Charge transfer with five strictly correlated electrons on 7 sites of a simple cubic lattice

A finite lattice model has five electrons, at most two per site. The sites are A (0,0,0), B (0,1,0), C (4,1,0), D (4,0,1), E (5,0,1), F (4,1,1), G (5,0,2). The Coulomb pair energy 60/r is rounded to w = 60, 42, 35, 24, 15, 15, 14, 12, 12, 11, 11 at squared distances r² = 1, 2, 3, 6, 16, 17, 18, 26, 27, 29, 30. A pair on one site has w = 90. For 0 ≤ x ≤ 1 the mean occupations are ρ = A x, B x, C 1.7 − x, D 0.8, E 0.7, F 1.2 − x, G 0.6. A plan is a mixture of configurations (lists of occupied sites) with these means, and V(x) is the least mean repulsion of any plan.

The pair energies are
   A  B  C  D  E  F  G
A 90 60 15 15 12 14 11
B    90 15 14 12 15 11
C       90 42 35 60 24
D          90 60 60 42
E             90 42 60
F                90 35
G                   90

Lower bounds. For a potential u on the sites, let c be the least of repulsion minus summed u over the 266 configurations. Averaging over a plan gives V(x) ≥ c + Σ u_i ρ_i(x), a line of slope u_A + u_B − u_C − u_F. Each u below is optimal at the stated x, and a configuration that attains c is in brackets.
1. At x = 0, u = (0, 0, 171, 166, 152, 189, 105) has c = 355 − 678 = −323 (ACDEF) and Σuρ = 819.7 − 360x, so V ≥ 496.7 − 360x.
2. At x = 1, u = (1, 0, 19, 68, 67, 43, 36) has c = 280 − 155 = 125 (ABCDE) and Σuρ = 206.8 − 61x, so V ≥ 331.8 − 61x.
3. Lines 1 and 2 cross at x ≈ 0.55, where u = (0, 0, 76, 82, 72, 75, 35) has c = 280 − 230 = 50 (ABCDE) and Σuρ = 356.2 − 151x, so V ≥ 406.2 − 151x.
4. Lines 1 and 3 cross at x ≈ 0.43, where u = (0, 0, 157, 145, 135, 156, 98) has c = 355 − 593 = −238 (ACDEF) and Σuρ = 723.4 − 313x, so V ≥ 485.4 − 313x.
5. Lines 2 and 3 cross at x ≈ 0.83, where u = (0, 1, 45, 75, 66, 69, 35) has c = 280 − 187 = 93 (ABCDE) and Σuρ = 286.5 − 113x, so V ≥ 379.5 − 113x.
6. Lines 1 and 4 cross at x ≈ 0.24, where u = (0, 0, 161, 156, 142, 167, 105) has c = 355 − 626 = −271 (ACDEF) and Σuρ = 761.3 − 328x, so V ≥ 490.3 − 328x.
7. Lines 3 and 4 cross at x ≈ 0.49, where u = (0, 0, 139, 145, 135, 138, 98) has c = 355 − 557 = −202 (ACDEF) and Σuρ = 671.2 − 277x, so V ≥ 469.2 − 277x.
8. Lines 3 and 5 cross at x ≈ 0.70, where u = (0, 0, 45, 76, 66, 69, 35) has c = 280 − 187 = 93 (ABCDE) and Σuρ = 287.3 − 114x, so V ≥ 380.3 − 114x.
9. Lines 2 and 5 cross at x ≈ 0.92, where u = (1, 0, 36, 68, 67, 60, 36) has c = 280 − 172 = 108 (ABCDE) and Σuρ = 256.1 − 95x, so V ≥ 364.1 − 95x.
10. Lines 4 and 6 cross at x ≈ 0.33, where u = (0, 0, 161, 149, 135, 160, 98) has c = 355 − 605 = −250 (ACDEF) and Σuρ = 738.2 − 321x, so V ≥ 488.2 − 321x.
11. Lines 5 and 9 cross at x ≈ 0.86, where u = (0, 1, 37, 67, 66, 61, 35) has c = 280 − 171 = 109 (ABCDE) and Σuρ = 256.9 − 97x, so V ≥ 365.9 − 97x.

Upper bounds. At both ends, and wherever the highest line changes, a plan attains it:
x = 0: 0.4 CCDEF + 0.3 CCDFG + 0.2 CEFFG + 0.1 CDEFG costs 0.4·526 + 0.3·479 + 0.2·483 + 0.1·460 = 496.7.
Lines 1 and 6, x = 6.4/32 = 0.2: 0.3 CCDFG + 0.2 ACDEF + 0.2 BCDEF + 0.2 CCEFG + 0.1 CDEFG costs 0.3·479 + 0.2·355 + 0.2·355 + 0.2·465 + 0.1·460 = 424.7.
Lines 6 and 10, x = 2.1/7 = 0.3: 0.3 ACDEF + 0.2 BCDFG + 0.2 CCEFG + 0.1 BCDEF + 0.1 CCDEG + 0.1 CCDFG costs 0.3·355 + 0.2·318 + 0.2·465 + 0.1·355 + 0.1·454 + 0.1·479 = 391.9.
Lines 10 and 4, x = 2.8/8 = 0.35: 0.35 ACDEF + 0.25 BCDFG + 0.2 CCEFG + 0.1 CCDEG + 0.05 BCCDG + 0.05 BCDEF costs 0.35·355 + 0.25·318 + 0.2·465 + 0.1·454 + 0.05·319 + 0.05·355 = 375.85.
Lines 4 and 7, x = 16.2/36 = 0.45: 0.25 ACDEF + 0.2 ACEFG + 0.15 BCCDG + 0.15 BCDEF + 0.15 BCDFG + 0.1 CCDEG costs 0.25·355 + 0.2·308 + 0.15·319 + 0.15·355 + 0.15·318 + 0.1·454 = 344.55.
Lines 7 and 3, x = 63/126 = 0.5: 0.3 ACDEF + 0.2 ACEFG + 0.2 BCCDG + 0.1 BCDEF + 0.1 BCDEG + 0.1 BCDFG costs 0.3·355 + 0.2·308 + 0.2·319 + 0.1·355 + 0.1·315 + 0.1·318 = 330.7.
Lines 3 and 8, x = 25.9/37 = 0.7: 0.4 ABCDE + 0.2 ACEFG + 0.2 BCDFG + 0.1 ACDFG + 0.1 BCDEG costs 0.4·280 + 0.2·308 + 0.2·318 + 0.1·318 + 0.1·315 = 300.5.
Lines 8 and 5, x = 0.8: 0.3 ABCDE + 0.2 ABCDG + 0.2 ACEFG + 0.1 ABDEF + 0.1 BCDEG + 0.1 BCDFG costs 0.3·280 + 0.2·249 + 0.2·308 + 0.1·304 + 0.1·315 + 0.1·318 = 289.1.
Lines 5 and 11, x = 13.6/16 = 0.85: 0.3 ABCDG + 0.25 ABCDE + 0.15 ABDEF + 0.15 ACEFG + 0.1 BCDEG + 0.05 BCEFG costs 0.3·249 + 0.25·280 + 0.15·304 + 0.15·308 + 0.1·315 + 0.05·309 = 283.45.
Lines 11 and 9, x = 1.8/2 = 0.9: 0.3 ABCDE + 0.3 ABCDG + 0.1 ABDEF + 0.1 ABEFG + 0.1 ACEFG + 0.1 BCDEG costs 0.3·280 + 0.3·249 + 0.1·304 + 0.1·272 + 0.1·308 + 0.1·315 = 278.6.
Lines 9 and 2, x = 32.3/34 = 0.95: 0.35 ABCDE + 0.3 ABCDG + 0.2 ABEFG + 0.05 ABDEF + 0.05 ACDEG + 0.05 BCDEG costs 0.35·280 + 0.3·249 + 0.2·272 + 0.05·304 + 0.05·316 + 0.05·315 = 273.85.
x = 1: 0.4 ABCDE + 0.3 ABCDG + 0.2 ABEFG + 0.1 ABDEG costs 0.4·280 + 0.3·249 + 0.2·272 + 0.1·297 = 270.8.
Mixing neighbouring plans attains it in between, so V is exact throughout. Its greatest sag below its end-to-end chord is 53.05, and relative to that the largest gap was 47% with 2 lines, 17% with 3, 8.9% with 4, 2.6% with 5 or 6, 2.1% with 7 or 8, 0.35% with 9 and 0.17% with 10.

At a kink two potentials are optimal, so their difference stops a combination of counts n from fluctuating:
x | slope | in every optimal plan
0.2 | −360 → −328 | 5n(ABG) − 6n(F) = −1
0.3 | −328 → −321 | n(ABC) = 2
0.35 | −321 → −313 | n(CDF) = 3
0.45 | −313 → −277 | n(CF) = 2
0.5 | −277 → −151 | n(AB) = 1
0.7 | −151 → −114 | 6n(ABG) − 25n(C) = −13
0.8 | −114 → −113 | n(B) − n(D) = 0
0.85 | −113 → −97 | n(CDF) = 2
0.9 | −97 → −95 | n(BCF) = 2
0.95 | −95 → −61 | n(CF) = 1
For any bias b between −277 and −151, V(x) − bx is least at x = 0.5.